A ring of 22 squares around 1/3 of a flux quantum

· · A B · ·
C D E F · ·
G ○ H I J K
L M N O P ·
Q R S T U ·
· · V · · ·

A flux f = 1/3 threads the hole ○, and the lettered unit squares are field-free, with Neumann walls. Bound the lowest eigenvalue λ₁ of the continuum magnetic Laplacian.

Bounds, including those on the difference between two levels, are rounded outwards (lower ones down, upper ones up). Gaps and that difference come from the printed bounds.

For an upper bound, let ψ have constant modulus, and let its phase change only across the strips from the hole to the outside: D and G of length 1; MR of length 2; HIJK of length 4. They add like resistors, to Σ1/length = 11/4, so λ₁ ≤ (2π/3)²/(22×11/4) ≤ 0.0726.

From below, split ψ into its means on the squares and a remainder, which costs at least π². That gives 1/λ₁ ≤ 1/a + 1/π², where a is the lowest level of the squares' graph Laplacian, with the phase 2π/3 on LM and QR. Less 0.0262, that matrix has these Gaussian pivots:

square | neighbours | diagonal | pivot
A | B E | 1.9738 | 1.974
B | A F | 1.9738 | 1.467
C | D G | 1.9738 | 1.974
D | C E | 1.9738 | 1.467
E | A D F H | 3.9738 | 2.611
F | B E I | 2.9738 | 1.599
G | C L | 1.9738 | 1.227
H | E I N | 2.9738 | 2.395
I | F H J O | 3.9738 | 2.589
J | I K P | 2.9738 | 2.588
K | J | 0.9738 | 0.587
L | G M Q | 2.9738 | 2.134
M | L N R | 2.9738 | 2.505
N | H M O S | 3.9738 | 3.020
O | I N P T | 3.9738 | 2.957
P | J O U | 2.9738 | 1.748
Q | L R | 1.9738 | 1.405
R | M Q S | 2.9738 | 1.467
S | N R T V | 3.9738 | 2.545
T | O S U | 2.9738 | 1.876
U | P T | 1.9738 | 0.417
V | S | 0.9738 | 0.0010

All 22 are positive, so a > 0.0262 and λ₁ ≥ 0.0261. On Crouzeix–Raviart triangles of diameter h:

h | edges | Liu's bound | linear Ritz | gap/Ritz | time
1 | 146 | 0.0291 | 0.0374 | 22% | 30 ms
1/2 | 556 | 0.0310 | 0.0344 | 9.9% | 50 ms
1/4 | 2168 | 0.0319 | 0.0334 | 4.5% | 90 ms
1/8 | 8560 | 0.03236 | 0.03290 | 1.6% | 0.5 s

Given Liu's bound on a higher level, Lehmann–Goerisch with quartic elements encloses two.

f | graph bound | given | λ₁ | λ₂ | strips' bound
1/16 | 0.00107 | λ₃ ≥ 0.362 | 0.001352 to 0.001353 | 0.3152 to 0.3153 | π²/3872 ≤ 0.00255
1/8 | 0.00426 | λ₃ ≥ 0.384 | 0.005333 to 0.005334 | 0.2910 to 0.2912 | π²/968 ≤ 0.0102
1/4 | 0.0159 | λ₃ ≥ 0.426 | 0.01999 to 0.02000 | 0.2435 to 0.2436 | π²/242 ≤ 0.0408
1/3 | 0.0261 | λ₃ ≥ 0.448 | 0.03262 to 0.03263 | 0.2158 to 0.2159 | 8π²/1089 ≤ 0.0726
3/8 | 0.0310 | λ₃ ≥ 0.457 | 0.03870 to 0.03871 | 0.2043 to 0.2044 | 9π²/968 ≤ 0.0918
7/16 | 0.0367 | λ₃ ≥ 0.467 | 0.04586 to 0.04587 | 0.1919 to 0.1921 | 49π²/3872 ≤ 0.125
1/2 | 0.0389 | λ₃ ≥ 0.47 | 0.04862 to 0.04864 | 0.1874 to 0.1875 | 2π²/121 ≤ 0.164

At f = 1/2 they avoid crossing by 0.138 to 0.139, and the lower quartic state has these probabilities, in percent and uncertified:

  ·   · 4.1 4.7   ·   ·
0.1 1.3 3.8 5.0   ·   ·
0.4   ○ 4.6 5.7 6.8 7.4
2.1 3.6 5.1 6.2 6.9   ·
3.3 4.2 5.5 6.4 6.9   ·
  ·   · 5.9   ·   ·   ·